Twelve strictly correlated electrons in a dome-shaped cloud

In continuous three-dimensional space, twelve electrons have a density ρ ∝ (1 − r²/4) for r < 2. Pairs at distance d repel with w = 1/√(d² + 1). V is the least mean repulsion of any plan, a joint distribution of the 12 positions with density ρ.

Bounds on V are rounded outwards (lower ones down, upper ones up), and percentages come from the printed numbers.

A first bound uses only ∫r²ρ = 12·(12/7) = 144/7. As Σ_{i<j} d² = 12Σ|r_i|² − |Σr_i|², the mean d² of the 66 pairs is at most (2/11)·(144/7) ≈ 3.74, and since w is falling and convex in d², V is at least 66 times w at that d²: V ≥ 30.3.

Upper bounds. The mean number N(r) within r is 1, 2, … at r = 0.658, 0.842, 0.977, 1.09, 1.19, 1.29, 1.38, 1.47, 1.56, 1.65, 1.77. Cut ρ into 2400 thin shells of equal weight, deal them into 200 equally likely configurations, optimize each one's angles and rotate it at random. Placing electrons at N(r) = t, 1 + t, 2 + t, … for 0 < t < 1 gives V ≤ 32.7194, the zigzag t, 2 − t, 2 + t, 4 − t, 4 + t, … gives 32.7029, and annealing the deal gives 32.7011 (12 s).

Lower bounds. Suppose w ≥ g = u(r) + u(r′) + Σ_{l≤L} K_l(r, r′) P_l(cos θ) at all radii and mutual angles θ, where each kernel K_l is positive semidefinite. Summed over all pairs and self-pairs, its term is a sum of squared multipole moments, which average at least those of ρ (zero for l > 0). So V ≥ 11∫ρu + ½∬ρρK₀ − ½Σ∫ρK_l(r, r). A semidefinite program finds g in 20 radial splines, and interval arithmetic checks it everywhere, lowering it slightly where needed. Gaps to the best plan are relative to its repulsion:
L | unknowns | V ≥ | gap | time | g at r = r′ = 1.3
0 | 210 | 25.2984 | 23% | 6 s | 0.359
1 | 420 | 31.4822 | 3.7% | 8 s | 0.477 + 0.165 cos θ
2 | 630 | 32.4145 | 0.88% | 9 s | 0.504 + 0.200 cos θ + 0.055 P₂
3 | 840 | 32.6691 | 0.098% | 11 s | 0.517 + 0.222 cos θ + 0.082 P₂ + 0.022 P₃
4 | 1050 | 32.6884 | 0.039% | 14 s | 0.521 + 0.230 cos θ + 0.092 P₂ + 0.030 P₃ + 0.006 P₄
6 | 1470 | no gain | 0.039% | 20 s | 0.521 + 0.230 cos θ + 0.092 P₂ + 0.030 P₃ + 0.006 P₄
Terms of g under 0.0005 in size are left out.

So 32.6884 ≤ V ≤ 32.7011. What follows is uncertified.

The bound's derivative approximates the Kantorovich potential v = δV/δρ; a trap −v would balance the repulsion. The last three columns are averages over the best plan, for an electron at r and for the count within r:
r | N(r) | ρ | v − v(1.9) | outward force | distance to nearest neighbour | count's variance
0.38 | 0.20 | 0.86 | 2.17 | 0.68 | 1.1 | 0.16
0.55 | 0.60 | 0.83 | 2.03 | 0.94 | 1.1 | 0.24
0.81 | 1.80 | 0.75 | 1.74 | 1.3 | 1.1 | 0.19
0.98 | 3.02 | 0.68 | 1.50 | 1.5 | 1.1 | 0.26
1.1 | 4.09 | 0.62 | 1.31 | 1.6 | 1.2 | 0.47
1.2 | 5.08 | 0.57 | 1.15 | 1.7 | 1.2 | 1.15
1.3 | 6.15 | 0.52 | 0.979 | 1.7 | 1.2 | 0.64
1.4 | 7.26 | 0.46 | 0.811 | 1.7 | 1.2 | 1.07
1.6 | 9.46 | 0.32 | 0.478 | 1.6 | 1.3 | 1.19
1.7 | 10.44 | 0.25 | 0.316 | 1.6 | 1.3 | 0.87
1.8 | 11.24 | 0.17 | 0.157 | 1.6 | 1.4 | 0.19
1.9 | 11.79 | 0.087 | 0 | 1.5 | 1.4 | 0.16

How closely the rounded series for g follow w at r = r′ = 1.3:
θ | w | L = 1 | L = 2 | L = 4 | L = 6
15° | 0.947 | 0.636 | 0.747 | 0.854 | 0.854
30° | 0.830 | 0.620 | 0.712 | 0.788 | 0.788
45° | 0.709 | 0.594 | 0.659 | 0.699 | 0.699
60° | 0.610 | 0.560 | 0.597 | 0.610 | 0.610
75° | 0.534 | 0.520 | 0.534 | 0.534 | 0.534
90° | 0.478 | 0.477 | 0.477 | 0.477 | 0.477
105° | 0.436 | 0.434 | 0.430 | 0.436 | 0.436
120° | 0.406 | 0.395 | 0.397 | 0.406 | 0.406
150° | 0.370 | 0.334 | 0.365 | 0.370 | 0.370
180° | 0.359 | 0.312 | 0.359 | 0.359 | 0.359

Each program's dual is a relaxed pair distribution. In any plan 12 + 2⟨Σ_{i<j} P_l(cos θ)⟩ is a mean square, but these distributions need to keep it nonnegative only for l ≤ L:
l | L = 1 | L = 2 | L = 4 | L = 6 | plan
1 | 0.2 | 0.1 | 0.04 | 0.04 | 0.05
2 | −50 | 0.7 | 1.1 | 1.1 | 1.2
3 | 28 | −44 | 0.5 | 0.5 | 0.4
4 | 53 | 65 | 1.3 | 1.1 | 2.2
5 | −6 | 6 | 21 | 22 | 21
6 | −17 | 35 | 29 | 29 | 20

Some of the plan's configurations, as radii and angles from the outermost, with their repulsion before rounding:
2.0 at 0°, 1.5 at 114°, 1.4 at 116°, 1.4 at 144°, 1.4 at 143°, 1.3 at 80°, 1.3 at 79°, 1.3 at 79°, 1.3 at 79°, 0.88 at 47°, 0.86 at 46°, 0.30 at 180°: repulsion 32.8
1.9 at 0°, 1.6 at 108°, 1.5 at 83°, 1.5 at 138°, 1.5 at 142°, 1.4 at 79°, 1.2 at 77°, 1.2 at 74°, 1.1 at 127°, 0.93 at 51°, 0.75 at 42°, 0.44 at 152°: repulsion 32.7
1.8 at 0°, 1.7 at 108°, 1.5 at 140°, 1.5 at 139°, 1.5 at 80°, 1.5 at 79°, 1.2 at 76°, 1.2 at 75°, 1.0 at 127°, 0.93 at 52°, 0.69 at 41°, 0.52 at 151°: repulsion 32.7
1.7 at 0°, 1.7 at 83°, 1.7 at 135°, 1.7 at 116°, 1.3 at 69°, 1.3 at 73°, 1.2 at 81°, 1.2 at 144°, 0.99 at 122°, 0.99 at 58°, 0.64 at 41°, 0.58 at 138°: repulsion 32.7
1.7 at 0°, 1.7 at 83°, 1.7 at 133°, 1.7 at 117°, 1.3 at 83°, 1.3 at 145°, 1.2 at 73°, 1.2 at 68°, 1.0 at 58°, 1.0 at 121°, 0.64 at 41°, 0.58 at 139°: repulsion 32.7